Critical couplings of the tail 1/r⁸ outside a hard core, from Birman–Schwinger traces

In the continuum in three dimensions, H = −∇² − g v(r) (ħ = 1, mass ½), with v(r) = 1/r⁸ outside a hard core at r = 1, where the wavefunction vanishes. Bound states with ℓ = 0 appear at couplings g₁ < g₂ < …. Bound the first two from the sums Tₙ = Σⱼ gⱼ⁻ⁿ, then repeat for ℓ = 1 and for ℓ = 2.

Bounds are rounded outwards (lower ones down, upper ones up). Percentages come from the printed numbers.

At zero energy the decaying radial function is f/r, with f″ = −g v f and f(∞) = 1. It fits the core when the Jost function D(g) = f(1) vanishes. In f = Σ(−g)ⁿfₙ, with f₀ = 1, the step from v fₙ to fₙ₊₁ turns r^(−p) into r^(2−p)/((p − 2)(p − 1)). With D = Σ(−g)ⁿdₙ:

v f₀ = 1/r⁸
f₁ = 1/(42r⁶)
d₁ = 1/42 ≈ 0.02380952
v f₁ = 1/(42r¹⁴)
f₂ = 1/(6552r¹²)
d₂ = 1/6552 ≈ 0.0001526252
v f₂ = 1/(6552r²⁰)
f₃ = 1/(2240784r¹⁸)
d₃ = 1/2240784 ≈ 4.462724×10⁻⁷
d₄ = 1/1344470400, d₅ = 1/1250357472000, d₆ ≈ 6.004289×10⁻¹⁶

Decimals are shown rounded, and later steps use unrounded values. D is the determinant Π(1 − g/gⱼ) of a positive kernel, so T₁ = d₁, T₂ = d₁T₁ − 2d₂, and so on by Newton's identities:

T₂ = 1/1764 − 1/3276 = 1/3822 ≈ 0.00026164312
T₃ = 1/160524 − 1/275184 + 1/746928 = 1/254163 ≈ 3.9344830×10⁻⁶
T₄ = 1/10674846 − 1/25041744 + 1/94112928 − 1/336117600 = 71/1156441650 ≈ 6.1395229×10⁻⁸
T₅ ≈ 9.6434383×10⁻¹⁰, T₆ ≈ 1.5166795×10⁻¹¹

Positivity means Tₙ^(−1/n) < g₁ < Tₙ₋₁/Tₙ. By Bonferroni's inequalities, the first zero of D cut off at order n is a lower bound for odd n and an upper one for even n. A validated node count gives 63.561023 < g₁ < 63.561024, and brackets give each printed bound's relative error, from the middle of that interval.

n | Tₙ^(−1/n) | Tₙ₋₁/Tₙ | zero at order n
1 | 42.0 (34%) | none | 42.0 (34%)
2 | 61.8 (2.8%) | 91.0 (43%) | none
3 | 63.34 (0.35%) | 66.5 (4.6%) | 62.4 (1.8%)
4 | 63.528 (0.052%) | 64.09 (0.83%) | 63.649 (0.14%)
5 | 63.5555 (0.0087%) | 63.67 (0.17%) | 63.5568 (0.0066%)
6 | 63.56006 (0.0015%) | 63.583 (0.035%) | 63.56118 (0.00025%)

Four traces also define a 2×2 Ritz problem, (T₁ − gT₂)(T₃ − gT₄) = (T₂ − gT₃)², or g² − 741g + 43225 = 0. Its roots G₁ ≈ 63.832 and G₂ ≈ 677.17 give g₁ ≤ 63.84, 1.9 times closer than T₃/T₄, and g₂ ≤ 678. Taking G₂⁻⁴ ≈ 4.76×10⁻¹² out of T₄ raises that trace's bound from 63.5281 to g₁ ≥ 63.5294, which removes 3.9% of its error. Taking G₁⁻² ≈ 0.00024543 out of T₂ gives g₂ ≥ 248, which is 17% below the node count's g₂ ≈ 300.52.

For ℓ = 1, the divisor is (p − 2)(p + 1):
v f₀ = 1/r⁸
f₁ = 1/(54r⁶)
d₁ = 1/54 ≈ 0.01851852
v f₁ = 1/(54r¹⁴)
f₂ = 1/(9720r¹²)
d₂ = 1/9720 ≈ 0.0001028807
v f₂ = 1/(9720r²⁰)
f₃ = 1/(3674160r¹⁸)
d₃ = 1/3674160 ≈ 2.721711×10⁻⁷
d₄ = 1/2380855680
T₂ = 1/2916 − 1/4860 = 1/7290 ≈ 0.0001371742
T₃ = 1/393660 − 1/524880 + 1/1224720 = 1/688905 ≈ 1.451579×10⁻⁶
T₄ = 1/37200870 − 1/70858800 + 1/198404640 − 1/595213920 = 1/62001450 ≈ 1.612866×10⁻⁸
Then g² − 945g + 76545 = 0, so 88.738 ≤ g₁ ≤ 89.48 and, from T₂, 285 ≤ g₂ ≤ 856.

For ℓ = 2, the divisor is (p − 2)(p + 3):
v f₀ = 1/r⁸
f₁ = 1/(66r⁶)
d₁ = 1/66 ≈ 0.01515152
v f₁ = 1/(66r¹⁴)
f₂ = 1/(13464r¹²)
d₂ = 1/13464 ≈ 0.00007427213
v f₂ = 1/(13464r²⁰)
f₃ = 1/(5574096r¹⁸)
d₃ = 1/5574096 ≈ 1.794013×10⁻⁷
d₄ = 1/3879570816
T₂ = 1/4356 − 1/6732 = 1/12342 ≈ 0.00008102415
T₃ = 1/814572 − 1/888624 + 1/1858032 = 1/1561263 ≈ 6.405071×10⁻⁷
T₄ = 1/103043358 − 1/166172688 + 1/367890336 − 1/969892704 = 91/16933458498 ≈ 5.373976×10⁻⁹
Then g² − 1173g + 124729 = 0, so 116.79 ≤ g₁ ≤ 118.3 and, from T₂, 324 ≤ g₂ ≤ 1055.

In these two cases node counts give g₁ ≈ 88.826 and 116.99, and g₂ ≈ 355.31 and 413.02, so g₂/g₁ goes from 4.73 to 4.00 and 3.53. Bargmann's 1/T₁ now falls short of g₁ by 39% and 44%, and T₂^(−1/2) by 3.9% and 5.0%. Since 118.3 < 248, the first ℓ = 2 level binds before the second ℓ = 0 level.